Testing second-order perturbation theory for a quadratic-plus-quartic potential in three dimensions

(a) A particle in three dimensions has H = −∇² + V with V = r⁴/10 + r² (ħ²/2m = 1). E₀ is its lowest energy. Let C be the energy through second order in P = r⁴/10. First order is too high and the second-order term is negative, which suggests E₀ ≥ C. Prove or refute this.
(b) As in (a), with V = r⁴/3 + r² and P = r⁴/3.

Bounds are rounded outwards (lower ones down, upper ones up), energy variances are rounded up, and in the proof C is rounded towards E₀. Gaps and percentages come from the rounded numbers as printed.

(a) The ground state has no node, so work among radial states. Here ∇²ψ = ψ″ + 2ψ′/r, with weight r².

Without P the state is φ = e^(−r²/2), at energy 3. Averaging over the normalized φ², ⟨rⁿ⁺²⟩/⟨rⁿ⟩ = (n + 3)/2, so ⟨r²⟩ = 3/2, ⟨r⁴⟩ = 15/4, ⟨r⁶⟩ = 105/8 and ⟨r⁸⟩ = 945/16. Then the first order is ⟨r⁴/10⟩ = 3/8. The correction gφ solves −∇²g + 2rg′ = 3/8 − r⁴/10, and matching powers gives g = −r⁴/80 − r²/16. The second order is
  ⟨g(P − 3/8)⟩ = ⟨−r⁸/800 − r⁶/160 + 3r⁴/640 + 3r²/128⟩ = −189/2560 − 21/256 + 9/512 + 9/256 = −33/320
so C = 3 + 3/8 − 33/320 = 1047/320 < 3.2719.

Let E₁ be the next level in this sector. The harmonic potential V₀ = 16r²/9 has levels eₙ = (4/3)(4n + 3). Since
  V − V₀ + 14/9 = r⁴/10 − 7r²/9 + 14/9 = (7/72)(r² − 4)² + r⁴/360 ≥ 0
min–max gives E₁ ≥ 28/3 − 14/9 = 70/9. If E₁ ≥ ρ, then (H − E₀)(H − ρ) ≥ 0, so a state of mean energy η < ρ and variance σ² gives Temple's bounds η − σ²/(ρ − η) ≤ E₀ ≤ η.

For ψ = φ = e^(−7r²/12), (H − 7/2)ψ = (r⁴/10 − 13r²/36)φ. Averaging over the normalized φ², ⟨rⁿ⁺²⟩/⟨rⁿ⟩ = 3(n + 3)/7, so ⟨r²⟩ = 9/7, ⟨r⁴⟩ = 135/49, ⟨r⁶⟩ = 405/49 and ⟨r⁸⟩ = 10935/343. Then
  (ψ, (H − 7/2)ψ) = ⟨r⁴/10 − 13r²/36⟩ = 27/98 − 13/28 = −37/196
  ‖(H − 7/2)ψ‖² = ⟨r⁸/100 − 13r⁶/180 + 169r⁴/1296⟩ = 2187/6860 − 117/196 + 845/2352 = 6679/82320
so η = 7/2 − 37/196 = 649/196 and σ² = 6679/82320 − (37/196)² < 0.0455. Thus E₀ ≥ 649/196 − 0.0455/(70/9 − 649/196) > 3.3010. That exceeds C, so the claim is true here.

So 3.3010 ≤ E₀ ≤ 3.3113, a gap of 0.31% of the zero-point energy. Numerically (uncertified) E₀ ≈ 3.30687. On the same scale the lower bound misses it by 0.18%, and the upper by 0.13%. C ≈ 3.27188 lies below the numerical E₀ by 1.1% of that scale.

(b) Without P the state is φ = e^(−r²/2), at energy 3. Averaging over the normalized φ², ⟨rⁿ⁺²⟩/⟨rⁿ⟩ = (n + 3)/2, so ⟨r²⟩ = 3/2, ⟨r⁴⟩ = 15/4, ⟨r⁶⟩ = 105/8 and ⟨r⁸⟩ = 945/16. Then the first order is ⟨r⁴/3⟩ = 5/4. The correction gφ solves −∇²g + 2rg′ = 5/4 − r⁴/3, and matching powers gives g = −r⁴/24 − 5r²/24. The second order is
  ⟨g(P − 5/4)⟩ = ⟨−r⁸/72 − 5r⁶/72 + 5r⁴/96 + 25r²/96⟩ = −105/128 − 175/192 + 25/128 + 25/64 = −55/48
so C = 3 + 5/4 − 55/48 = 149/48 < 3.105.

For real W(r), integrating ‖ψ′ + Wψ‖² by parts gives H = A†A + U, with A = d/dr + W and U = V + div W − W², where div W = W′ + 2W/r (it is enough to treat ψ that vanish near r = 0). As A†A ≥ 0, E₀ ≥ inf U, and a number lies under U if the difference can be written with no negative term. With W = ar, U = r⁴/3 + (1 − a²)r² + 3a, and inf U is largest near a = 1.32. For W = 4r/3,
  div W = 4 and W² = 16r²/9
  U = r⁴/3 − 7r²/9 + 4
  U − 7/2 = r⁴/3 − 7r²/9 + 1/2 = (1/3)(r² − 7/6)² + 5/108 ≥ 0
so E₀ ≥ 7/2 = 3.5. That exceeds C, so the claim is true here.

Upper bound. The mean energy of any trial state is at least E₀. The state ψ = e^(−ar²/2) has ⟨rⁿ⁺²⟩/⟨rⁿ⟩ = (n + 3)/(2a), and kinetic energy 3a/2. So ⟨H⟩ = 3a/2 + 5/(4a²) + 3/(2a), which has a minimum near a = 1.46, and a = 3/2 gives E₀ ≤ 9/4 + 5/9 + 1 = 137/36 < 3.806.

A more flexible state does better. Take ψ = (1 + 2r²/5)φ with φ = e^(−r²), so that ψ′/φ = −4r³/5 − 6r/5. Averaging over the normalized φ², ⟨rⁿ⁺²⟩/⟨rⁿ⟩ = (n + 3)/4, so ⟨r²⟩ = 3/4, ⟨r⁴⟩ = 15/16, ⟨r⁶⟩ = 105/64 and ⟨r⁸⟩ = 945/256. Then
  norm = ⟨4r⁴/25 + 4r²/5 + 1⟩ = 3/20 + 3/5 + 1 = 7/4
  kinetic = ⟨16r⁶/25 + 48r⁴/25 + 36r²/25⟩ = 21/20 + 9/5 + 27/25 = 393/100
  potential = ⟨4r⁸/75 + 32r⁶/75 + 17r⁴/15 + r²⟩ = 63/320 + 7/10 + 17/16 + 3/4 = 867/320
and E₀ ≤ (393/100 + 867/320)/(7/4) = 10623/2800 < 3.794.

So 3.500 ≤ E₀ ≤ 3.794, a gap of 7.8% of the zero-point energy. Numerically (uncertified) E₀ ≈ 3.7910. On the same scale the lower bound misses it by 7.7%, and the upper bounds 3.806 and 3.794 by 0.40% and 0.079%. C ≈ 3.1042 lies below the numerical E₀ by 18% of that scale.